Delsarte–Yudin and Cohn–Woo three-point bounds for 44 particles on the sphere S³ with the Riesz repulsion 1/r⁴

N = 44 classical particles lie on the unit sphere in ℝ⁴, and r is the chord between two. The energy E sums 1/r⁴ over all 946 pairs, and E₀ is its minimum.

Bounds are rounded outwards (lower ones down, upper ones up) after allowing for numerical error, which can move even a round value. The percentages that pairs and triples leave or close come from the printed bounds.

With t = x·y = 1 − r²/2, a pair has f(t) = 1/(2 − 2t)². The zonal polynomials of S³ are P₁ = t, P₂ = (4t² − 1)/3, P₃ = 2t³ − t, P₄ = (16t⁴ − 12t² + 1)/5, P₅ = (16t⁵ − 16t³ + 3t)/3, P₆ = (64t⁶ − 80t⁴ + 24t² − 1)/7, … By the addition theorem, each structure factor S_k = 1 + (1/22) Σ_pairs P_k(t) is a sum of squares. For h = Σ c_k P_k,
E = 968 c₀ − 22 h(1) + Σ_pairs (f − h) + 22 Σ_(k≥1) c_k S_k,
so E₀ ≥ 968 c₀ − 22 h(1) if h ≤ f and c₁, c₂, … ≥ 0.

Where should h touch f? The uniform moments are ⟨t^j⟩ = 0, 1/4, 0, 1/8, 0, 5/64, 0, 7/128, … If S₁ to S_m vanished, a particle's 43 partners would have Σ t^j = 44⟨t^j⟩ − 1 = −1, 10, −1, 9/2, −1, 39/16, −1, 45/32, … up to j = m. Rule m, the Gauss or Radau quadrature for these sums, puts w partners at each root t of a polynomial. As f's derivatives are nonnegative, its Hermite interpolant there is an h ≤ f. Each has c_k ≥ 0, and proves E₀ ≥ 22 Σ w f. The last column is the rule's own 1 + Σ w P_(m+1)(t), which no real configuration can make negative. All entries are calculated from the unrounded t and w.
m | polynomial | t (w) | f(t) | lower bound | S_(m+1)
1 | 43t + 1 | −0.023 (43) | 0.2388 | 225 | −13
2 | (t + 1)(14t − 3) | −1 (8.41), 3/14 (34.59) | 0.06250, 0.4050 | 319 | −14
3 | 13t² + t − 3 | −0.520 (20.82), 0.443 (22.18) | 0.1082, 0.8071 | 443 | −6.8
4 | (t + 1)(18t² − 4t − 3) | −1 (2.89), −0.312 (23.08), 0.534 (17.03) | 0.06250, 0.1452, 1.152 | 509.3 | −6.5
5 | 30t³ + 6t² − 13t − 1 | −0.731 (9.78), −0.075 (20.52), 0.606 (12.7) | 0.08347, 0.2162, 1.610 | 565.2 | −2.9
6 | (t + 1)(96t³ − 6t² − 36t + 1) | −1 (1.18), −0.596 (12.32), 0.028 (18.38), 0.631 (11.12) | 0.06250, 0.09815, 0.2645, 1.834 | 583.9 | −1.1
7 | 56t⁴ + 40t³ − 27t² − 15t + 1 | −0.893 (2.94), −0.518 (12.09), 0.061 (17.22), 0.636 (10.75) | 0.06974, 0.1085, 0.2833, 1.888 | 587.39 | 3.8
At m = 8, the rule has a root outside (−1, 1). Rule 7 has S₉ = 4.5, S₁₀ = −2.3, S₁₁ = −0.38, S₁₂ = 1.6, S₁₃ = 0.61. Imposing S_k ≥ 0 up to k = 24 gives 588.82.

For an explicit h of degree 5, round the nodes to −0.7, −0.7, −0.1, −0.1, 0.6, 0.6 (doubled where h is tangent). Calculated unrounded and shown to 4 decimals, f's divided differences are
order 0: 0.0865, 0.0865, 0.2066, 0.2066, 1.5625, 1.5625
order 1: 0.1018, 0.2002, 0.3757, 1.937, 7.8125
order 2: 0.164, 0.2925, 2.2305, 8.3936
order 3: 0.2141, 1.4908, 8.8045
order 4: 0.9821, 5.6259
order 5: 3.5722
h = 0.0865 + 0.1018(t + 0.7) + 0.164(t + 0.7)² + 0.2141(t + 0.7)²(t + 0.1) + 0.9821(t + 0.7)²(t + 0.1)² + 3.5722(t + 0.7)²(t + 0.1)²(t − 0.6)
= 0.2429 + 0.3537t − 0.0205t² + 1.1424t³ + 4.5543t⁴ + 3.5722t⁵
= 0.8071 + 2.0412 P₁ + 2.5464 P₂ + 2.3573 P₃ + 1.4232 P₄ + 0.6698 P₅.
Here f − h = (t + 0.7)²(t + 0.1)²(t − 0.6)² f⁽⁶⁾(ξ)/720 ≥ 0, h(1) = 9.845 and E₀ ≥ 564.

Could real particles follow rule 7? Call its shells A, B, C, D. The polynomials ℓ_a = Σ ℓ_ak P_k that are 1 on shell a and 0 on the others are 0.0452 − 0.3245 P₁ + 0.2451 P₂ − 0.9127 P₃, 0.3335 − 0.3346 P₁ + 0.5878 P₂ + 1.9947 P₃, 0.3165 − 0.2043 P₁ − 1.8301 P₂ − 1.5744 P₃, 0.3048 + 0.8634 P₁ + 0.9972 P₂ + 0.4923 P₃. Sums of their products would be uniform averages, so a pair in shell c, at t, would carry 44 Σ ℓ_ak ℓ_bk P_k(t)/n_k − ℓ_a(1)δ_bc − ℓ_b(1)δ_ac triangles with the other sides a and b, where n_k = 1, 4, 9, 16 counts harmonics. The table uses the unrounded t and ℓ, and takes each triangle on one of its sides.
ab on c | Gram determinant | count
AA on A | −2.82 | −0.056
AB on A | −1.691 | 0.195
AC on A | −0.503 | −0.435
AD on A | 0.015 | 2.232
BB on A | −0.813 | −0.797
BC on A | −0.014 | 4.728
BD on A | 0.118 | 7.968
CC on A | 0.188 | 12.333
CD on A | −0.275 | 0.593
DD on A | −1.33 | −0.041
BB on B | −0.082 | 1.762
BC on B | 0.493 | 5.347
BD on B | 0.4 | 4.178
CC on B | 0.721 | 6.203
CD on B | 0.284 | 4.522
DD on B | −0.497 | 0.118
CC on C | 0.989 | 5.232
CD on C | 0.593 | 4.528
DD on C | 0.236 | 2.948
DD on D | 0.301 | 4.91
The count is negative for AA on A, AC on A, BB on A and DD on A. The count is positive, although a negative determinant forbids the triangle, for AB on A, BC on A, CD on A, BB on B and DD on B.

For three distinct particles x, y, z let u = x·y, v = x·z, p = y·z − uv and q = (1 − u²)(1 − v²). The zonal polynomials of the azimuths about x become Q₀ = 1, Q₁ = p, Q₂ = (3p² − q)/2, Q₃ = (5p³ − 3pq)/2, Q₄ = (35p⁴ − 30p²q + 3q²)/8, Q₅ = (63p⁵ − 70p³q + 15pq²)/8, … Averaged over triples, M_k[i, j] = 42⟨u^i v^j Q_k⟩ + ⟨u^(i+j) (1 − u²)^k⟩ is positive semidefinite, by the same addition theorem, and the Gram determinant requires q ≥ p². A semidefinite program adds this up to total degree D, and interval arithmetic verifies its bound.
D | moments | nearest shells t (w) with w > 0.06, uncertified | lower bound | seconds
14 | 146 | …, −0.47 (2.5), −0.15 (7.1), 0.12 (12.5), 0.61 (0.6), 0.64 (9.9) | 588.95 | 2.8
16 | 203 | …, −0.13 (6.7), 0.09 (10.4), 0.23 (2.3), 0.63 (8.4), 0.67 (2.1) | 589.83 | 16

The best of 1000 numerical descents has, numerically, 6 kinds of site (12 + 12 + 6 + 6 + 4 + 4), with t from −1 to 0.708. Its verified energy gives 589.83 ≤ E₀ ≤ 594.89. Pairs alone leave 1.0% of the upper bound. Triples close 2.1% of that at D = 14 and 16.6% at D = 16, leaving 0.85%.

At D = 16 the gain over pairs (uncertified) falls to 93% without M₀, 24% without M₁, 52% without M₂, 69% without M₃, 94% without M₄ and 87% without M₅. It stays above 95% without q ≥ p². These tests don't cover the other constraints. S₁ to S₁₀ are 0, 0.00042, 0, 0.00053, 0, 0.00056, 0.027, 4.7, 1.7, 0.14 in the relaxed optimum (where 0 means under 10⁻⁴) and 0, 0.0010, 0, 0.0036, 0, 0.082, 0, 5.3, 0, 1.3 in the trial. On the trial, the certificate's slack comes from penalized triangles (69%), M₂ (12%), M₃ (8%) and smaller terms (11%). No pair's slack can exceed the gap, so interval bounds on it show that a ground state has every r ≥ 0.46.